Conditions for an energy difference from 2-RDM bounds: 6 electrons in 5 orbitals of acrylamide with its C2–C3 bond stretched to 2.70 Å

Acrylamide (C₃H₅NO, SMILES C=CC(N)=O, with its heavy atoms numbered from the left), with its C2–C3 bond stretched from 1.49 to 2.70 Å. Bond lengths in Å: C3–O 1.21. We keep 6 electrons in 5 atom-centred combinations of RHF/6-31G orbitals, and freeze the other 32. They are 1 = p(C3), 2 = p(O), 3 = p(N), 4 = sp(C2→C3), 5 = sp(C3→C2).

H = Σ h_pq E_pq + ½ Σ (pq|rs)(E_pq E_rs − δ_qr E_ps), where E_pq = a_p†a_q + b_p†b_q, and a and b annihilate up and down electrons. Our bounds are for this finite model, defined by these rounded integrals, with h_pq = h_qp, (pq|rs) = (qp|rs) = (rs|pq) and all others zero. All energies are in millihartree.
h11 = −2188, h22 = −2086, h33 = −2041, h44 = −1468, h55 = −2183, h12 = −147, h13 = −109, h45 = −83
(11|11) = 651, (11|22) = 367, (11|33) = 333, (11|44) = 238, (11|55) = 554, (22|22) = 814, (22|33) = 222, (22|44) = 206, (22|55) = 330, (33|33) = 683, (33|44) = 179, (33|55) = 297, (44|44) = 556, (44|55) = 290, (55|55) = 648
(12|12) = 5, (13|13) = 4, (14|14) = 1, (15|15) = 63, (23|23) = 1, (24|24) = 3, (25|25) = 2, (34|34) = 1, (35|35) = 2, (45|45) = 8
(11|12) = −5, (11|13) = −9, (11|23) = 1, (11|45) = −9, (22|12) = −13, (22|13) = −7, (22|23) = 8, (22|45) = −30, (33|12) = −5, (33|13) = −7, (33|23) = 10, (33|45) = −7, (44|12) = −3, (44|13) = −2, (44|23) = 1, (44|45) = −1, (55|12) = −9, (55|13) = −11, (55|23) = 1
(12|23) = −1, (12|45) = 1, (13|23) = −1, (13|45) = 1, (14|15) = 3, (15|24) = 1, (15|25) = −4, (15|34) = 1, (15|35) = −4, (23|45) = −1, (24|25) = −2, (34|35) = −1

Let Δ be the energy of the lowest doublet with 5 electrons less that of the lowest singlet with 6, which is an ionization energy within these orbitals. The difference of two lower bounds only estimates Δ. A rigorous window takes each lower bound against the other state's upper bound, so its width is the sum of the two gaps. Which conditions narrow it? The variational 2-RDM (two-electron reduced density matrix) lower bound, or bootstrap, is a semidefinite program. Its unknowns are the one- and two-body moments (expectation values), and it minimizes ⟨H⟩ under conditions that the true state meets. The moments that it finds, the minimizer, need not be those of any state. They can be taken real, and averaged over spin rotations and the changes of orbitals' signs that leave H unchanged. For an open shell, averaging over rotations makes the program smaller but the bound weaker. We start with the sum rules ⟨N⟩ = 6, ⟨E_pq N⟩ = 6⟨E_pq⟩ and ⟨S²⟩ = 0 for the singlet, or ⟨N⟩ = 5, ⟨E_pq N⟩ = 5⟨E_pq⟩ and ⟨S²⟩ = ¾ for the doublet, and with ⟨O†O⟩ ≥ 0 for every O that removes two electrons (the P condition), adds two (Q) or moves one (G). At each step we try further conditions, going on to larger ones, up to a limit, if none gains much. We shortlist them by their results, and from that list keep for both states the cheapest that narrows the window at least three quarters as much as the best. Where a cost differs between the states we give the larger.

For orbital 1, say, α1 = a1†a1, β1 = b1†b1, α1′ = 1 − α1, n1 = E11, m1 = 2 − n1, q1 = n1 − 1, S1 is its spin, and s1 projects on single occupation. Numbers are computed in floating point unless they are called proved. Proved bounds are rounded outwards. Unproved energies and gains can be off by 1 in their last digit, as we round them so that they add up. Working uses the printed numbers, an expectation value given without working uses the unrounded moments, and a 0 may be a small number rounded.

The upper bounds come from trial states. Their main configurations are given as the number of electrons in each orbital, with their weights rounded down.
With 6 electrons, the lowest singlet eigenvector is at −7821.128, with 11211 30.9%, 02211 23.4%, 12111 10.3%, 02202 7.7%, 11202 6.6%, 21111 5.4%.
With 5 electrons, the lowest doublet eigenvector is at −7426.219, with 11111 39.5%, 11102 15.0%, 01211 10.2%, 02111 10.0%, 01202 6.3%, 02102 5.6%.
They put Δ at 394.909.

Step 1. P, Q and G leave gaps of 3.403 and 15.617. So the difference of the two lower bounds has an error of −12.214, and the window on Δ has width 19.020.

We look at the singlet. We show a few of the moments, rounded, in units of 10⁻⁴. We mostly pick ones that differ a lot from the trial state's, or that a test below depends on.
moment | meaning | trial state | minimizer
q1q5 | excess electrons in p(C3) times excess electrons in sp(C3→C2) | −545 | −655
S2·S4 | spin correlation of p(O) and sp(C2→C3) | 255 | 307
S3·S4 | spin correlation of p(N) and sp(C2→C3) | 40 | 15
S3·S5 | spin correlation of p(N) and sp(C3→C2) | −44 | −22
S4·S5 | spin correlation of sp(C2→C3) and sp(C3→C2) | −5385 | −5443
E51² | a pair from p(C3) to sp(C3→C2) | −128 | −193
E51E52 | electrons from p(C3) to sp(C3→C2) and from p(O) to sp(C3→C2) | 63 | 192
Against the trial state, the minimizer changes the terms of H that move no electrons by −5.36. Among the others, it saves most on moving a pair from p(C3) to sp(C3→C2) (−0.41).

To find the numbered tests, we scan thousands of simple inequalities at the minimizer, and pick a few that it breaks, favouring short ones with a large estimated gain.

Erdahl's T1 condition is ⟨O†O + OO†⟩ ≥ 0 for any sum O of products of three annihilators. The three-body terms cancel.
(1) This tests the spins and occupations of p(C3), sp(C2→C3) and sp(C3→C2) with the T1 operators u = b1a4a5 and v = a1a4b5, writing (u,v) for ⟨u†v + vu†⟩.
(u,u) = ⟨β1α4α5 + β1′α4′α5′⟩ = ⟨¼ + ¼ q1q4 + ¼ q1q5 + ¼ q4q5 − ⅓ S1·S4 − ⅓ S1·S5 + ⅓ S4·S5⟩ = 2500 + ¼(661) + ¼(−655) + ¼(−2727) − ⅓(−331) − ⅓(334) + ⅓(−5443) ≈ 4.4
(v,v) = ⟨α1α4β5 + α1′α4′β5′⟩ = ⟨¼ + ¼ q1q4 + ¼ q1q5 + ¼ q4q5 + ⅓ S1·S4 − ⅓ S1·S5 − ⅓ S4·S5⟩ = 2500 + ¼(661) + ¼(−655) + ¼(−2727) + ⅓(−331) − ⅓(334) − ⅓(−5443) ≈ 3412
(u,v) = ⟨−a1†b5†b1a5⟩ = ⟨⅔ S1·S5⟩ = ⅔(334) ≈ 223
For O = 16u − v, (O,O) = 256(4.4) + 3412 − 32(223) ≈ −2598, which is impossible. The trial state gives 2676. Mixing in 2598/5274 ≈ 49% of the trial state would repair it, so alone it can close at most that much of the gap.

We look at the doublet. The unit is now 10⁻³.
moment | meaning | trial state | minimizer
q4 | excess electrons in sp(C2→C3) | −244 | −264
q5 | excess electrons in sp(C3→C2) | 242 | 183
S2·S3 | spin correlation of p(O) and p(N) | 139 | 92
S3·S5 | spin correlation of p(N) and sp(C3→C2) | −26 | −2
E31 | an electron from p(C3) to p(N) | 550 | 563
Against the trial state, the minimizer changes the terms of H that move no electrons by −20.71. Among the others, it saves most on moving an electron from p(C3) to p(N) (−3.99), then an electron from p(O) to p(N) (−1.98), then a pair from p(C3) to sp(C3→C2) (−1.66).

(2) X = −q4 − q5, or 2 less the electrons in sp(C2→C3) and sp(C3→C2), takes integer values, so X² ≥ X.
⟨X⟩ = ⟨−q4 − q5⟩ = −(−264) − 183 = 81
⟨X²⟩ = ⟨2 − s4 − s5 + 2 q4q5⟩ = 2000 − 662 − 679 + 2(−304) = 51
⟨½X(X − 1)⟩ = ½(51) − ½(81) = −15, which is impossible. The trial state gives 1.1.

(3) An odd number of electrons in p(C3), p(O) and p(N) leaves a net spin. With Y = q1 + q2 + q3 and T = S1 + S2 + S3, Y + 2Tz is odd, so its square is at least 1, and averaging over rotations gives 3Y² + 4T² ≥ 3.
⟨Y²⟩ = ⟨3 − s1 − s2 − s3 + 2 q1q2 + 2 q1q3 + 2 q2q3⟩ = 3000 − 609 − 774 − 761 + 2(−204) + 2(−195) + 2(−4) = 50
⟨T²⟩ = ⟨¾ s1 + ¾ s2 + ¾ s3 + 2 S1·S2 + 2 S1·S3 + 2 S2·S3⟩ = ¾(609) + ¾(774) + ¾(761) + 2(−352) + 2(−268) + 2(92) = 552
⟨3Y² + 4T² − 3⟩ = 3(50) + 4(552) − 3000 = −642, which is impossible. The trial state gives 52.

T2 is like T1, but for products of a creator followed by two annihilators. Braces limit O to some orbitals. Three sets in braces give the orbitals for each of O's three factors. Doublet or quartet limits O to that spin. We can ask that a few orbitals have a positive reduced density matrix, with only the electron numbers and spins that the other orbitals can complete. Its higher moments are new unknowns, shared with any other condition on those orbitals.
A condition's cost is its number of Lagrange multipliers: one for an equation or inequality, and r(r + 1)/2 for each spin block with r rows, which makes 1000 for P, Q and G. Its gain is the rise in the bound when we add it and solve again.
To search for good orbitals for a type of condition, we estimate the gains of many choices for one state, solve with up to three of the most promising, and list the best for that state. Other candidates may just take the orbitals of a numbered test. In all we solve with 12 conditions, and list 8.
condition | cost | singlet's gain | doublet's gain | error | width
(1) alone | 1 | 0.157 | 0.000 | −12.371 | 18.863
(2) alone | 1 | 0.000 | 1.048 | −11.166 | 17.972
T1 on {4,5} | 3 | 0.006 | 0.844 | −11.376 | 18.170
(3) for every choice of orbitals | 10 | 0.000 | 4.538 | −7.676 | 14.482
(2) for every choice of orbitals | 10 | 0.000 | 1.048 | −11.166 | 17.972
T2 on {2}†{1}{2,3} | 13 | 0.000 | 1.473 | −10.741 | 17.547
density matrix of {1,2} | 15 | 0.000 | 0.014 | −12.200 | 19.006
quartet T1 | 55 | 0.000 | 4.967 | −7.247 | 14.053
We keep (3) for every choice of orbitals, and the gaps become 3.403 and 11.079.

Step 2. The doublet has the larger gap. The unit is now 10⁻⁴.
moment | meaning | trial state | minimizer
S1·S4 | spin correlation of p(C3) and sp(C2→C3) | −373 | −676
S1·S5 | spin correlation of p(C3) and sp(C3→C2) | 332 | 710
E51² | a pair from p(C3) to sp(C3→C2) | −230 | −613
E32n3 | an electron from p(O) to p(N), times electrons in p(N) | 1802 | 1474
E12E31 | electrons from p(O) to p(C3) and from p(C3) to p(N) | 2299 | 2818

The negative eigenvalues of the whole T1 matrix, over spin orbitals, add up to −3326 in those units, with most weight on products of the orbitals 345 (8%), 123 (7%), 125 (7%) and 145 (6%). Those of T2 add up to −11249, led by 1†12 (4%), 1†45 (3%), 5†45 (3%) and 4†45 (3%).

(4) This tests the amplitude for moving an electron from p(O) to p(N) with the T1 operators u = a1a3b3, v = a1a2b2 and w = a1a2b3.
(u,u) = ⟨α1α3β3 + α1′α3′β3′⟩ = ⟨½ − ½ s3 + ½ q1q3⟩ = 226
(v,v) = ⟨α1α2β2 + α1′α2′β2′⟩ = ⟨½ − ½ s2 + ½ q1q2⟩ = 151
(w,w) = ⟨α1α2β3 + α1′α2′β3′⟩ = ⟨¼ + ¼ q1q2 + ¼ q1q3 + ¼ q2q3 + ⅓ S1·S2 − ⅓ S1·S3 − ⅓ S2·S3⟩ = 680
(u,v) = ⟨a3†b3†b2a2⟩ = ⟨½ E32²⟩ = −112
(u,w) = ⟨−a3†a2 + a3†a2α1 + a3†a2β3⟩ = ⟨−⅓ E32 + ½ E32n3 + ⅙ E32q1 − ⅙ E12E31⟩ = −420
(v,w) = ⟨−b3†b2 + b3†b2α1 + b3†b2α2⟩ = ⟨⅓ E32 − ½ E32m2 + ⅓ E32q1 + ⅙ E12E31⟩ = 293
For O = 4u − 3v + 3w, (O,O) = 16(226) + 9(151) + 9(680) − 24(−112) + 24(−420) − 18(293) = −1571, which is impossible. The trial state gives 313.

T2′ extends T2 by letting each of its two squares add its own single annihilators, on any of the same orbitals, to O.
We solve with 21 conditions, and list 9.
condition | cost | singlet's gain | doublet's gain | error | width
T1 on {1,2,3} | 37 | 0.071 | 1.890 | −5.857 | 12.521
T2 on {1,2,3}†{4}{4,5} | 51 | 1.011 | 0.519 | −8.168 | 12.952
quartet T1 | 55 | 0.000 | 0.429 | −7.247 | 14.053
(4) for every choice of orbitals | 60 | 0.000 | 0.694 | −6.982 | 13.788
T2′ on {1,2} | 81 | 0.000 | 0.000 | −7.676 | 14.482
density matrix of {1,2,3} | 103 | 0.174 | 2.912 | −4.938 | 11.396
T2′ on {4,5}†{2}{4,5} | 115 | 0.164 | 0.081 | −7.759 | 14.237
T1 on {1,2,3,5} | 220 | 0.579 | 3.206 | −5.049 | 10.697
T2 on {1,2,3,5}†{4}{1,4,5} | 246 | 1.528 | 1.979 | −7.225 | 10.975
We keep the density matrix of {1,2,3}, and the gaps become 3.229 and 8.167.

Step 3. The doublet has the larger gap.
moment | meaning | trial state | minimizer
s4 | sp(C2→C3) singly occupied | 6608 | 6699
S1·S4 | spin correlation of p(C3) and sp(C2→C3) | −373 | −767
S1·S5 | spin correlation of p(C3) and sp(C3→C2) | 332 | 710
E51² | a pair from p(C3) to sp(C3→C2) | −230 | −487
E54n5 | an electron from sp(C2→C3) to sp(C3→C2), times electrons in sp(C3→C2) | 6134 | 6023

(5) This tests the amplitude for moving two electrons from p(C3) to sp(C2→C3) and sp(C3→C2) with the T1 operators u = a4b4a5, v = a4a5b5 and w = a1b1a4.
(u,u) = ⟨α4β4α5 + α4′β4′α5′⟩ = ⟨½ − ½ s4 + ½ q4q5⟩ = 22
(v,v) = ⟨α4α5β5 + α4′α5′β5′⟩ = ⟨½ − ½ s5 + ½ q4q5⟩ = 40
(w,w) = ⟨α1β1α4 + α1′β1′α4′⟩ = ⟨½ − ½ s1 + ½ q1q4⟩ = 2555
(u,v) = ⟨b5†b4 − b5†b4α4 − b5†b4α5⟩ = ⟨−½ E54n5 + ½ E54m4⟩ = 21
(u,w) = ⟨−a5†b4†b1a1⟩ = ⟨−½ E41E51⟩ = 229
(v,w) = ⟨a5†b5†b1a1⟩ = ⟨½ E51²⟩ = −243
For O = 6u − 5v − w, (O,O) = 36(22) + 25(40) + 2555 − 60(21) − 12(229) + 10(−243) = −2091, which is impossible. The trial state gives 800.

We solve with 12 conditions, and list 7.
condition | cost | singlet's gain | doublet's gain | error | width
(5) with any coefficients | 6 | 0.336 | 0.270 | −5.004 | 10.790
density matrix of {1,4,5} | 103 | 1.791 | 2.995 | −3.734 | 6.610
T1 on {4,5}{4,5}{1,2,3,5} | 111 | 1.578 | 1.725 | −4.791 | 8.093
T1 on {1,3,4,5} | 220 | 0.824 | 0.944 | −4.818 | 9.628
density matrices of {1,2,4}, {1,4,5} and {2,4,5} | 309 | 2.635 | 3.503 | −4.070 | 5.258
density matrices of {1,4,5}, {2,4,5} and {3,4,5} | 309 | 2.099 | 3.412 | −3.625 | 5.885
T2 on {4,5}†{4,5}{1,2,3} | 378 | 1.597 | 1.633 | −4.902 | 8.166
We keep the density matrix of {1,4,5}, and the gaps become 1.438 and 5.172.

Step 4. The doublet has the larger gap.
moment | meaning | trial state | minimizer
S1·S4 | spin correlation of p(C3) and sp(C2→C3) | −373 | −716
S1·S5 | spin correlation of p(C3) and sp(C3→C2) | 332 | 581
S2·S4 | spin correlation of p(O) and sp(C2→C3) | 310 | 443
E51² | a pair from p(C3) to sp(C3→C2) | −230 | −348
E41E52 | electrons from p(C3) to sp(C2→C3) and from p(O) to sp(C3→C2) | 161 | 406

(6) This tests the amplitude for moving an electron from p(O) to p(N) with the T1 operators u = a1a2b2, v = b2a4a5 and w = a1b2a3.
(u,u) = ⟨α1α2β2 + α1′α2′β2′⟩ = ⟨½ − ½ s2 + ½ q1q2⟩ = 133
(v,v) = ⟨β2α4α5 + β2′α4′α5′⟩ = ⟨¼ + ¼ q2q4 + ¼ q2q5 + ¼ q4q5 − ⅓ S2·S4 − ⅓ S2·S5 + ⅓ S4·S5⟩ = 12
(w,w) = ⟨α1β2α3 + α1′β2′α3′⟩ = ⟨¼ + ¼ q1q2 + ¼ q1q3 + ¼ q2q3 − ⅓ S1·S2 + ⅓ S1·S3 − ⅓ S2·S3⟩ = 1304
(u,v) = ⟨a4†a5†a2a1⟩ = ⟨⅙ E41E52 − ⅙ E51E42⟩ = 61
(u,w) = ⟨a3†a2 − a3†a2α1 − a3†a2β2⟩ = ⟨−⅙ E32 + ½ E32m2 − ⅙ E32q1 + ⅙ E12E31⟩ = 409
(v,w) = ⟨−a4†a5†a3a1⟩ = ⟨−⅙ E41E53 + ⅙ E51E43⟩ = −60
For O = 3u − 3v − w, (O,O) = 9(133) + 9(12) + 1304 − 18(61) − 6(409) + 6(−60) = −1303, which is impossible. The trial state gives 183.

We solve with 14 conditions, and list 9.
condition | cost | singlet's gain | doublet's gain | error | width
(6) alone | 1 | 0.000 | 0.050 | −3.684 | 6.560
T1 on {2}{1,4}{2,3,5} | 65 | 0.000 | 0.076 | −3.658 | 6.534
density matrix of {2,4,5} | 103 | 0.225 | 0.239 | −3.720 | 6.146
T2 on {4,5}†{1,2,3}{1,2,3} | 192 | 0.157 | 1.106 | −2.785 | 5.347
T1 on {1,2,3,5} | 220 | 0.088 | 0.306 | −3.516 | 6.216
density matrices of {1,2,4}, {1,2,5} and {2,4,5} | 309 | 0.859 | 0.511 | −4.082 | 5.240
density matrices of {1,2,4}, {1,2,5}, {1,3,4} and {2,4,5} | 412 | 1.191 | 0.769 | −4.156 | 4.650
quartet T2 on {1,2,4,5}†{1,3,4,5}{2,3,4,5} | 820 | 1.068 | 0.388 | −4.414 | 5.154
all of T1 | 875 | 0.981 | 2.672 | −2.043 | 2.957
We keep all of T1, and the gaps become 0.457 and 2.500.

Step 5. The doublet has the larger gap.
moment | meaning | trial state | minimizer
S1·S4 | spin correlation of p(C3) and sp(C2→C3) | −373 | −530
S1·S5 | spin correlation of p(C3) and sp(C3→C2) | 332 | 474
S3·S4 | spin correlation of p(N) and sp(C2→C3) | 241 | 152
E32 | an electron from p(O) to p(N) | 1415 | 1313
E54² | a pair from sp(C2→C3) to sp(C3→C2) | 2311 | 2252

We solve with 16 conditions, and list 7.
condition | cost | singlet's gain | doublet's gain | error | width
density matrix of {1,2,4} | 103 | 0.042 | 0.008 | −2.077 | 2.907
T1 on {1,2,3,4} | 220 | 0.000 | 0.000 | −2.043 | 2.957
density matrices of {1,2,4}, {1,2,5}, {1,3,4} and {1,3,5} | 412 | 0.144 | 0.008 | −2.179 | 2.805
density matrix of {1,2,3,5} | 750 | 0.286 | 2.064 | −0.265 | 0.607
T2 on {1,2,3,4,5}†{4,5}{1,4,5} | 940 | 0.064 | 0.125 | −1.982 | 2.768
T2 on {1,2,3,4,5}†{4,5}{1,2,4,5} | 2155 | 0.164 | 0.146 | −2.061 | 2.647
T2′ on {1,2,4,5}†{1,2,4}{1,2,3,4,5} | 5131 | 0.350 | 1.247 | −1.146 | 1.360
We keep the density matrix of {1,2,3,5}, and the gaps become 0.171 and 0.436.

For comparison, P, Q and G would leave 0.673 and 3.215 with all of T1 at a cost of 875, or 0.040 and 0.517 with all of T2′ at a cost of 10455.

For the member of the multiplet with Sz = S, which S₊ annihilates, instead of the average over rotations, P, Q and G alone would cost 2795 and leave an energy gap of 6.103 for the doublet.

For the conditions that we kept, the Lagrange multipliers write H as a constant plus terms with nonnegative expectation values (a sum-of-squares certificate, too long to print). Rounding them and the trial states, checking in exact arithmetic and rounding the result outwards proves −7821.299 ≤ E(singlet) ≤ −7821.127 and −7426.656 ≤ E(doublet) ≤ −7426.219.
So 394.471 ≤ Δ ≤ 395.080.